Weighted cluster bounds for the Kondo lattice model on a two-dimensional net with 8-rings and two sites per cell at n = 3/4

Spin-½ electrons move on an infinite two-dimensional lattice with sites A and B in each cell. Each site i also has a localized spin ½, labelled i′. Each cell's bonds, with the far end's cell offset in brackets, are of two types:
  α: A–B
  β: A–A(0,1), B–B(1,1)
Each site has three bonds.

  H = −Σ_bonds t T_ij + Σ_sites J_K S_i·S_i′,

with T_ij = Σ_σ (c†_iσ c_jσ + h.c.), n_i = n_i↑ + n_i↓ and S_i the spin at i. Here t = 1 and J_K = 2. There are n = 3/4 electrons per site, or 3/2 per cell, and e is the ground-state energy per site. How well do clusters of 2 to 6 sites, and stars, bound e from below?

Bounds are rounded outwards (lower ones down, upper ones up), and levels are rounded down unless marked “about”. Unless stated otherwise, gaps and percentages come from the printed numbers.

Single bonds. Sharing each site's terms equally among its bonds writes H − μ Σ n_i, with μ = −2.2, as a sum of two-site operators h.
  α, 1 per cell: h = −T_12 + (2/3)(S_1·S_1′ + S_2·S_2′) + (11/15)(n_1 + n_2). With N = 0 to 4 electrons the lowest levels are 0, 17/30 − (1/3)√13 ≥ −0.6352, −0.6515, 61/30 − (1/3)√13 ≥ 0.8314 and 44/15.
  β, 2 per cell: the same h as α.
A cell has ⟨Σ n_i⟩ = 1.5, so e ≥ [−0.6515 + 2 × (−0.6515) − 2.2 × 1.5]/2 ≥ −2.6273.

Stars. Give each site its own terms, with μ = −0.8, and half of each of its bonds. Its neighbours then enter through a single orbital 2, with hopping ½√(Σt²).
  Σt² = 3 × 1², so h = −√0.75 T_12 + 2 S_1·S_1′ + 0.8 n_1, with lowest levels 0, −0.35 − 0.05√349 ≥ −1.2841, −1.3986, 0.45 − 0.05√829 ≥ −0.9897 and 1.6 for N = 0 to 4.
So e ≥ [2 × (−1.3986) − 0.8 × 1.5]/2 = −1.9986.

Upper bounds come from trial states. Uncorrelated sites, filled at random so as to minimize just the on-site terms, have energy −1.125. A Fermi sea among frozen local spins (hardly any net spin) gives e ≤ −1.4910. Separate strips holding 5/6 of the bonds, in matrix-product states of bond dimension 120, give e ≤ −1.6911. A gap is the distance from a lower bound to −1.6911, relative to the energy −1.125 + 1.6911 = 0.5661 gained over the uncorrelated sites.

Anderson's clusters. Averaging a ground state over the lattice's symmetries keeps its energy and gives equivalent terms equal means. All sites are equivalent. So if a cluster operator h has the same total coefficient, for each type of term, as one cell of H − μ Σ n_i, then 2e − 1.5μ = ⟨h⟩, which is at least the lowest level λ of h over all sectors of particle number and Sᶻ. Each bound has its own best μ, and a cluster's means refer to a mixture of the lowest states of h with the right density. The table gives the lower bound on e when each total is shared equally, and when the shares are optimized. Sites are named by position, so B10 is site B of cell (1,0).
row | sites | shape | bonds | largest sector | equal weights | optimized | gap | seconds
(a) | A00 B00 A01 | path | 1α 1β | 56 | −2.4689 | −2.2908 | 106% | 0.1
(b) | A00 B00 A01 B01 | path | 2α 1β | 346 | −2.5745 | −2.2070 | 91% | 0.3
(c) | A00 A01 B01 A02 | star | 1α 2β | 346 | −2.2389 | −1.9875 | 52% | 0.3
(d) | A00 B00 A01 B01 B11 | path | 2α 2β | 2252 | −2.2941 | −2.1650 | 84% | 4
(e) | A00 B00 A01 B01 A02 | tree | 2α 2β | 2252 | −2.2249 | −1.9812 | 51% | 4
(f) | B00 A10 A11 B11 A12 B22 | tree | 1α 4β | 15184 | −2.1666 | −1.9341 | 43% | 49
With equal weights (b) and (d) each lose to some smaller cluster. Optimized, (c) with 4 sites beats every equal-weight row.

Number the sites as listed, from 1. Row (a) has bonds α 12, β 13. Its optimized weights, at μ = −1.41, round to
  h = −T_12 − 2 T_13 + 2.58 S_1·S_1′ + 0.26 S_2·S_2′ + 1.16 S_3·S_3′ + 1.79 n_1 + 0.07 n_2 + 0.96 n_3.
With 0, 1, 2, … electrons the lowest levels are about 0.00, −2.04, −2.466, −2.469, −1.98, 0.68, 5.64. The proved minimum gives e ≥ [−2.4691 − 1.41 × 1.5]/2 ≥ −2.2921. A separate certificate, not shown, has less rounded coefficients, and its own minimum over all particle numbers gives −2.2908.

Row (b) has bonds α 12 34, β 13. Its optimized weights, at μ = −1.61, round to
  h = −(T_12 + T_34)/2 − 2 T_13 + 3.8(S_1·S_1′ + S_3·S_3′)/2 + 0.2(S_2·S_2′ + S_4·S_4′)/2 + 3.09(n_1 + n_3)/2 + 0.13(n_2 + n_4)/2.
The levels are about 0.00, −1.68, −1.995, −1.999, −1.990, −1.78, −1.33, 1.76, 6.44. The proved minimum gives e ≥ [−1.9995 − 1.61 × 1.5]/2 ≥ −2.2073. A separate certificate with less rounded coefficients gives −2.2070.

Row (c) has bonds α 23, β 12 24. In its certificate, at μ = −0.89, h is the sum over rows of the coefficient times the average of the operators.
operators | equal share | mean at equal shares (uncertified) | optimized coefficient, rounded
S_i·S_i′, total 4:
  S_1·S_1′, S_4·S_4′ | 1/2 | −0.42 | 0.3
  S_2·S_2′ | 1/4 | −0.08 | 3.55
  S_3·S_3′ | 1/4 | −0.42 | 0.15
n_i, total 1.78:
  n_1, n_4 | 1/2 | 0.71 | 0.19
  n_2 | 1/4 | 0.86 | 1.5
  n_3 | 1/4 | 0.71 | 0.09
The terms that leave no choice add −T_23 − 2(T_12 + T_24)/2.
The levels are about 0.00, −2.38, −2.640, −2.640, −2.636, −2.45, −2.26, −1.24, 3.56. The proved minimum gives e ≥ [−2.6402 − 0.89 × 1.5]/2 = −1.9876. A separate certificate with less rounded coefficients gives −1.9875. Equal weights let ⟨S_2·S_2′⟩ exceed ⟨S_3·S_3′⟩ by 0.34, and the optimum brings both to about −0.33.

Reweighting (c) gains 0.2514, or 46% of its gap at equal weights. By the unrounded bounds of separate runs, reweighting only S_i·S_i′ gives 68% of that gain and only n_i gives 4%.

The gap 0.2964 of (c) splits among the terms of H by the difference of their uncertified means:
term | coefficient per site | mean in the bound | in the best trial state | part of the gap
T_ij on α bonds | −0.5 | 0.8876 | 0.7161 | 0.0858
T_ij on β bonds | −1 | 0.8875 | 0.4825 | 0.4050
S_i·S_i′ | 2 | −0.3281 | −0.4253 | −0.1944

Result: −1.9341 ≤ e ≤ −1.6911, a gap of 43%. The lower bound comes from row (f), by a separate certificate that is not shown. The best mean-field energy found, −1.4910, is too high by 0.2001 to 0.4431.